Pairing of 26 active spin-½ fermions in an evenly spaced ladder of 10-fold levels: quasi-spin bounds

The model keeps four levels at ε = 0, 1, 2, 3 (in model units), with room for Ω = 5, 5, 5, 5 time-reversed pairs. All 26 spin-½ fermions are paired (seniority 0). With p_j pairs in level j, and S₊ = Σ S_j₊ creating a pair in any state,
H = 2 p₂ + 4 p₃ + 6 p₄ − G S₊S₋, G = 0.4.
Bound the lowest energy E in this sector.

Bounds are rounded outwards (lower ones down, upper ones up), and the terms that go into them to the safe side. Gaps come from the printed numbers, unless stated otherwise.

The levels are quasi-spins 5/2, 5/2, 5/2, 5/2, with S_j₊S_j₋ = p_j(Ω_j − p_j + 1). The Fermi sea p = (5, 5, 3, 0) gives E ≤ 22 − 0.4·(5·1 + 5·1 + 3·3) = 14.4. The total quasi-spin is ≤ 10, so its Casimir gives S₊S₋ ≤ 13·8 = 104 and E ≥ 22 − 0.4·104 = −19.6. The state φ that attains 104 fills each level to 13/20, and has energy (13/20)·60 − 41.6 ≤ −2.60.

Schur complement. The state φ draws 13 of 20 places without replacement, so its energy variance is (13·7/19)·[280/20 − (60/20)²] ≤ 23.948. Orthogonal to φ the quasi-spin is ≤ 9, so S₊S₋ ≤ 12·7 and H ≥ 22 − 0.4·84 = −11.6. The lower root of (−2.6 − E)(−11.6 − E) = 23.948 gives E ≥ −13.75.

Cauchy–Schwarz. Here the hole ordering S₊S₋ = S₋S₊ + 6 does better. With weights w = 0.22, 0.22, 0.27, 0.29 of sum 1, S₋S₊ ≤ Σ S_j₋S_j₊/w_j, so H ≥ Σ f_j(p_j) − 2.4 with convex f_j:
f₁ = −(0.4/0.22)(p + 1)(5 − p), increments −5.45, −1.82, 1.82, 5.45, 9.09
f₂ = 2 p − (0.4/0.22)(p + 1)(5 − p), increments −3.45, 0.18, 3.82, 7.45, 11.09
f₃ = 4 p − (0.4/0.27)(p + 1)(5 − p), increments −0.44, 2.52, 5.48, 8.44, 11.41
f₄ = 6 p − (0.4/0.29)(p + 1)(5 − p), increments 1.86, 4.62, 7.38, 10.14, 12.90
The 13 smallest increments end at 7.38 (next: 7.45) and give p = (4, 3, 3, 3), so E ≥ −9.091 − 8.546 + 0.148 + 6.965 − 2.4 ≥ −12.93.

Two-level pieces. Write H as a sum of three pieces, each with one step of the spectrum and a share of G, so that E is at least the sum of their minima. With q pairs above level k, a piece is tridiagonal in q, for two quasi-spins that Perron–Frobenius makes maximal.
k | piece | quasi-spins | q | lowest ≥
1 | 2 q − 0.104 S₊S₋ | 5/2, 15/2 | 8 to 13 | 7.302
2 | 2 q − 0.152 S₊S₋ | 5, 5 | 3 to 10 | −4.365
3 | 2 q − 0.144 S₊S₋ | 15/2, 5/2 | 0 to 5 | −9.831
Piece 1 has diagonal (8.824, 10.616, 12.824, 15.448, 18.488, 21.944) and off-diagonal −0.104·(√315, √480, √495, √384, √195). Shifted by −7.302, its pivots are 1.52, 1.08, 0.695, 0.439, 1.72, 13 > 0.
Piece 2 has diagonal (0.832, 1.008, 1.792, 3.184, 5.184, 7.792, 11.008, 14.832) and off-diagonal −0.152·(√280, √540, √720, 28, √720, √540, √280). Shifted by 4.365, its pivots are 5.20, 4.13, 3.13, 2.24, 1.47, 0.854, 0.769, 11 > 0.
Piece 3 has diagonal (−5.616, −5.632, −5.072, −3.936, −2.224, 0.064) and off-diagonal −0.144·(√195, √384, √495, √480, √315). Shifted by 9.831, its pivots are 4.22, 3.24, 2.30, 1.43, 0.669, 0.12 > 0.
Summing all three, E ≥ −6.90.

Barta. No off-diagonal element of H is positive, so E is at least the least local energy Hψ/ψ of any ψ > 0. With the amplitude Π x_j^p_j on each placement of the 13 pairs, Hψ/ψ = Σ 2ε_j p_j − G[13 + (Σ p_j/x_j)(Σ (Ω_j − p_j) x_j)]. For x = 1, 0.827, 0.656, 0.485, the five lowest of the 104 fillings p and the highest are
(0, 3, 5, 5): 56 − 0.4·(13 + 21.559·6.654) ≥ −6.59
(5, 3, 0, 5): 36 − 0.4·(13 + 18.937·4.934) ≥ −6.58
(3, 0, 5, 5): 50 − 0.4·(13 + 20.932·6.135) ≥ −6.57
(5, 5, 3, 0): 22 − 0.4·(13 + 15.62·3.737) ≥ −6.55
(1, 2, 5, 5): 54 − 0.4·(13 + 21.35·6.481) ≥ −6.55
(1, 5, 5, 2): 42 − 0.4·(13 + 18.792·5.455) ≥ −4.21
So E ≥ −6.59.

The projected BCS state (S₁₊ + 0.8 S₂₊ + 0.62 S₃₊ + 0.47 S₄₊)¹³|0⟩/13! has a squared norm of about 12.7, the t¹³ coefficient of (1 + t)⁵ (1 + 0.64 t)⁵ (1 + 0.3844 t)⁵ (1 + 0.2209 t)⁵. It has ⟨p⟩ ≈ 4.04, 3.63, 3.03, 2.30 and, from unrounded values, Σ 2ε_j⟨p_j⟩ ≤ 33.20334 and ⟨S₊S₋⟩ ≥ 96.86982, so E ≤ 33.20334 − 0.4·96.86982 ≤ −5.5445. Barta's least and greatest local energies Hψ/ψ for a converged ψ > 0 (104 components, 40 ms) give −5.5472 ≤ E ≤ −5.5471, with ⟨p⟩ ≈ 4.04, 3.62, 3.02, 2.31. That upper bound is a gain of 19.9471 on the sea, of which this projected state misses 0.013%.

The column G = 0.4 gives the gap from each lower bound above to −5.5471, as a share of that gain. The other two use their own gains, and retuned, unrounded bounds.
method | G = 0.1 | G = 0.4 | G = 1.6 | time
Casimir | 688% | 70% | 14% | <1 ms
Schur | 637% | 41% | 0.59% | <1 ms
Cauchy–Schwarz | 112% | 37% | 25% | 40 ms
two-level pieces | 141% | 6.8% | 0.31% | 20 ms
Barta | 102% | 5.2% | 0.24% | 30 ms